Sharing out the kinetic energy in He₂H₂⁵⁺ as a disphenoid

Nuclei 1,2 (charge 1) are at height z = 0.72, 0.6 from the z axis, at azimuths 0° and 180°; nuclei 3,4 (charge 2) are at height z = −0.72, 0.6 from the z axis, at azimuths 90° and 270°. They are held fixed. An electron in ℝ³, at distances r₁, …, r₄ from them, has H = −½Δ − 1/r₁ − 1/r₂ − 2/r₃ − 2/r₄ in atomic units. How well do fragments of fewer than 4 nuclei bound its ground energy E from below?

Bounds are rounded outwards (lower ones down, upper ones up). Gaps, and the percentages of them closed, come from the printed bounds.

The point group C₂v makes the sites within {1,2} and {3,4} equivalent. The distances are
site | to 1 | to 2 | to 3 | to 4
1 | 0 | 1.2 | 1.67 | 1.67
3 | 1.67 | 1.67 | 0 | 1.2

If H is an average of Hamiltonians with charges on fewer sites, E is at least the average of their ground energies, since H's ground state is a trial state for each of these fragments. If each fragment's weight is shared among its images under C₂v, it's enough to match the total charges 2 on {1,2} and 4 on {3,4}. Single atoms do best with charge 6 each and the weights 1/3 and 2/3, which gives E ≥ −18. For more sites, a search with linear programs picks weights, and charges in steps of 0.5. Pairs are certified in spheroidal coordinates, larger fragments by Birman–Schwinger.

With nearest-neighbour pairs:
−½Δ − 3/r₁ − 3/r₂ (sites 1.2 apart) ≥ −7.520, weight 1/3
−½Δ − 3/r₃ − 3/r₄ (sites 1.2 apart) ≥ −7.520, weight 2/3
The charges add up: (1/3)(6) = 2 on {1,2}; (2/3)(6) = 4 on {3,4}. So E ≥ −(1/3)(7.520) − (2/3)(7.520) ≥ −7.520.

With all pairs:
−½Δ − 3/r₁ − 3/r₃ (sites 1.67 apart) ≥ −6.513, weight 2/3
−½Δ − 3/r₃ − 3/r₄ (sites 1.2 apart) ≥ −7.520, weight 1/3
The charges add up: (2/3)(3) = 2 on {1,2}; (2/3)(3) + (1/3)(6) = 4 on {3,4}. So E ≥ −(2/3)(6.513) − (1/3)(7.520) ≥ −6.849.

With triples:
−½Δ − 2/r₁ − 2/r₃ − 2/r₄ (sites 1.67, 1.67, 1.2 apart) ≥ −5.388, weight 1
Its images average to H, so E ≥ −5.388.

All 4 nuclei together, with 14 Sturmian shells each, give −5.344 ≤ E ≤ −5.332 in 1.9 s. Gaps are measured from −5.332.
fragments | site sets tried | lower | gap/(−E) | previous gap closed | added time
atoms | 2 | −18 | 238% | – | –
nearest-neighbour pairs | 2 | −7.520 | 41% | 83% | 0.1 s
all pairs | 3 | −6.849 | 28% | 31% | 0.1 s
triples | 2 | −5.388 | 1.1% | 96% | 3.9 s

By weight, the chosen pairs are 1.51 apart, against 1.51 over all 6 pairs. Searching again without one pair and its equivalents takes −6.849 to −9.202 for {3,4} and −7.520 for {1,3}. The pair bound lets each fragment choose its own state, with these uncertified moments:
state | ⟨−½Δ⟩ | ⟨1/r⟩ at 1,2 | ⟨1/r⟩ at 3,4
{1,3}, charges 3, 3 | 3.98 | 1.75 | 1.75
{3,4}, charges 3, 3 | 4.01 | – | 1.92
all 4 | 2.1 | 0.680 | 1.51
On average they pay 3.99 of kinetic energy for 10.8 of attraction, where the real state pays 2.1 for 7.4.

The nuclei repel by at least 8.953, so the −7.520 from nearest-neighbour pairs, unlike the atoms' bound, puts this geometry above −2, the energy of He⁺ and 3 distant bare nuclei.